Lower bounds from smaller clusters, for charges (+2, −1, +2, −1, −1) of masses (10, 2, 1.5, 1, 1) in a plane

Five point charges move in a continuous plane, with H = Σ pᵢ²/2mᵢ + Σᵢ<ⱼ qᵢqⱼ/rᵢⱼ and ħ = 1. Particles 1 to 5 have charges +2, −1, +2, −1, −1 and masses 10, 2, 1.5, 1, 1. E is the bottom of the spectrum, at zero total momentum, with identical particles symmetric in space. Labels such as 12 name groups of particles. Bound E by splitting H.

Bounds are rounded outwards (lower ones down, upper ones up), with each ν in the sums over pairs rounded down. Gaps, and percentages of them, come from the printed numbers.

If H is split into pieces, E is at least the sum of their ground energies. An attraction −g/r with kinetic energy νk²/2, where the momentum k is conjugate to the separation, has the ground energy −2g²/ν. An isolated pair has ν = 1/mᵢ + 1/mⱼ:
attracting pairs | g | ν | energy alone
12 | 2 | 0.6 | −40/3
14, 15 | 2 | 1.1 | −80/11
23 | 2 | 7/6 | −48/7
34, 35 | 2 | 5/3 | −4.8

Drop the repulsions (13, 24, 25, 45) and divide each particle's kinetic energy equally among its attractions. Rounded down, the pairs get ν₁₂ = 0.2833; ν₁₄ = ν₁₅ = 8/15; ν₂₃ = 0.4722; ν₃₄ = ν₃₅ = 13/18, so E ≥ −2[4/0.2833 + 2 × 4/(8/15) + 4/0.4722 + 2 × 4/(13/18)] ≥ −97.335. Better, particle 1 gives 0.53 to 12, 0.24 to 14 and 0.23 to 15; 2 gives 0.98 to 12 and 0.02 to 23; 3 gives 0.8 to 23, 0.1 to 34 and 0.1 to 35; 4 gives 0.52 to 14 and 0.48 to 34; 5 gives 0.52 to 15 and 0.48 to 35. Then ν₁₂ = ν₁₅ = 0.543; ν₁₄ = 0.544; ν₂₃ = 0.5433; ν₃₄ = ν₃₅ = 0.5466, and E ≥ −2[2 × 4/0.543 + 4/0.544 + 4/0.5433 + 2 × 4/0.5466] ≥ −88.169.

At zero total momentum p₁ can be eliminated, and any combination Σcₙpₙ with cⱼ − cᵢ = 1 (and c₁ = 0) is conjugate to the separation of i and j. A semidefinite program picks
k₁₂ = p₂ + 0.363p₃ + 0.181p₄ + 0.181p₅, ν₁₂ = 0.507
k₁₄ = 0.082p₂ + 0.214p₃ + p₄ + 0.102p₅, ν₁₄ = 0.753
k₁₅ = 0.082p₂ + 0.214p₃ + 0.102p₄ + p₅, ν₁₅ = 0.753
k₂₃ = −0.322p₂ + 0.678p₃ + 0.147p₄ + 0.147p₅, ν₂₃ = 0.713
k₃₄ = −0.061p₂ − 0.416p₃ + 0.584p₄ − 0.083p₅, ν₃₄ = 0.873
k₃₅ = −0.061p₂ − 0.416p₃ − 0.083p₄ + 0.584p₅, ν₃₅ = 0.873
To three decimals, Σνk² is 0.598p₂² + 0.766p₃² + 1.097p₄² + 1.097p₅² + 0.198p₂·p₃ + 0.199p₂·p₄ + 0.199p₂·p₅ + 0.2p₃·p₄ + 0.2p₃·p₅ + 0.202p₄·p₅, and twice the kinetic energy is 0.6p₂² + 0.767p₃² + 1.1p₄² + 1.1p₅² + 0.2p₂·p₃ + 0.2p₂·p₄ + 0.2p₂·p₅ + 0.2p₃·p₄ + 0.2p₃·p₅ + 0.2p₄·p₅. Unrounded, the latter minus the former is positive semidefinite. So E ≥ −2[4/0.507 + 2 × 4/0.753 + 4/0.713 + 2 × 4/0.873] ≥ −66.576.

A triple can also keep part of a repulsion. Each takes a positive part of the kinetic form, which fixes its three ν (rounded here, with their shares of the isolated values; the rest of each is spent in triples that lack that pair). Its energy is at least inf (hφ)/φ for its Hamiltonian h and any φ > 0 (Barta). Here log φ is a polynomial of 255 terms in compactified distances, and Bernstein expansions verify the infimum. With optimized shares:
124 (and likewise 125): potential −0.48/r₁₂ − 0.74/r₁₄ + 0.75/r₂₄, with ν₁₂ = 0.1332 (22%), ν₁₄ = 0.3042 (28%), ν₂₄ = 0.1597 (11%). Its pair 14 alone would have −3.600, and the triple is above −3.6602.
145: potential −0.28/r₁₄ − 0.28/r₁₅ + 0.37/r₄₅, with ν₁₄ = 0.1212 (11%), ν₁₅ = 0.1212 (11%), ν₄₅ = 0.0376 (1.9%). Its pair 14 alone would have −1.294, and the triple is above −1.3101.
123: potential −1.04/r₁₂ − 1.68/r₂₃ + 1.72/r₁₃, with ν₁₂ = 0.3227 (54%), ν₂₃ = 0.7659 (66%), ν₁₃ = 0.1677 (22%). Its pair 23 alone would have −7.370, and the triple is above −7.4801.
234 (and likewise 235): potential −0.16/r₂₃ − 0.24/r₃₄ + 0.25/r₂₄, with ν₂₃ = 0.08075 (6.9%), ν₃₄ = 0.15413 (9.2%), ν₂₄ = 0.01888 (1.3%). Its pair 34 alone would have −0.7474, and the triple is above −0.7609.
345: potential −0.46/r₃₄ − 0.46/r₃₅ + 0.63/r₄₅, with ν₃₄ = 0.2659 (16%), ν₃₅ = 0.2659 (16%), ν₄₅ = 0.0353 (1.8%). Its pair 34 alone would have −1.592, and the triple is above −1.6191.
134 (and likewise 135): potential −0.98/r₁₄ − 1.3/r₃₄ + 1.14/r₁₃, with ν₁₄ = 0.5989 (54%), ν₃₄ = 0.9038 (54%), ν₁₃ = 0.0658 (8.6%). Its pair 34 alone would have −3.740, and the triple is above −4.5034.
So E ≥ −2 × 3.6602 − 1.3101 − 7.4801 − 2 × 0.7609 − 1.6191 − 2 × 4.5034 ≥ −28.259.

From above, 300 correlated Gaussians give E ≤ −22.292, in ball arithmetic. Relative to that energy:
pieces | E ≥ | gap | seconds
pairs, equal shares | −97.335 | 337% | –
pairs, tuned shares | −88.169 | 296% | –
pairs, mixed momenta | −66.576 | 199% | 0.03
triples | −28.259 | 27% | 370
Thus −28.259 ≤ E ≤ −22.292, from the row for triples. Triples close 87% of the gap that pairs leave.

The rest is uncertified. The triples' own trial energies add up to −27.859, so up to about 6.7% of their gap comes from bounding them, and the rest from the splitting. With the repulsions dropped, the best triples would give about −62.9. In the Gaussian state the repulsion is 9.64 (13), 6.82 (24, 25) and 2.69 (45), or 43% of the pairs' gap of 44.284. Each triple's mean in that state exceeds its bound. The last column is the loss, relative to |E|, of the best splitting without that triple and its copies.
triple | mean | excess, over all copies | loss without it
124 (×2) | −3.0098 | 1.3008 | 12%
145 | −0.7620 | 0.5481 | 0.58%
123 | −6.7504 | 0.7297 | 22%
234 (×2) | −0.1527 | 1.2164 | 1.6%
345 | −0.8010 | 0.8181 | 2.3%
134 (×2) | −3.8271 | 1.3526 | 37%

The relaxations' optimal ⟨1/r⟩, beside the Gaussian state's:
pairs | coupling | pairs' optimum | triples' optimum | Gaussians
12 | −2 | 15.8 | 9.3 | 11.8
13 | +4 | dropped | 2.4 | 2.41
14, 15 | −2 | 10.6 | 5.7 | 4.42
23 | −2 | 11.2 | 5.5 | 3.21
24, 25 | +1 | dropped | 2.0 | 3.41
34, 35 | −2 | 9.16 | 4.7 | 4.03
45 | +1 | dropped | 1.7 | 2.69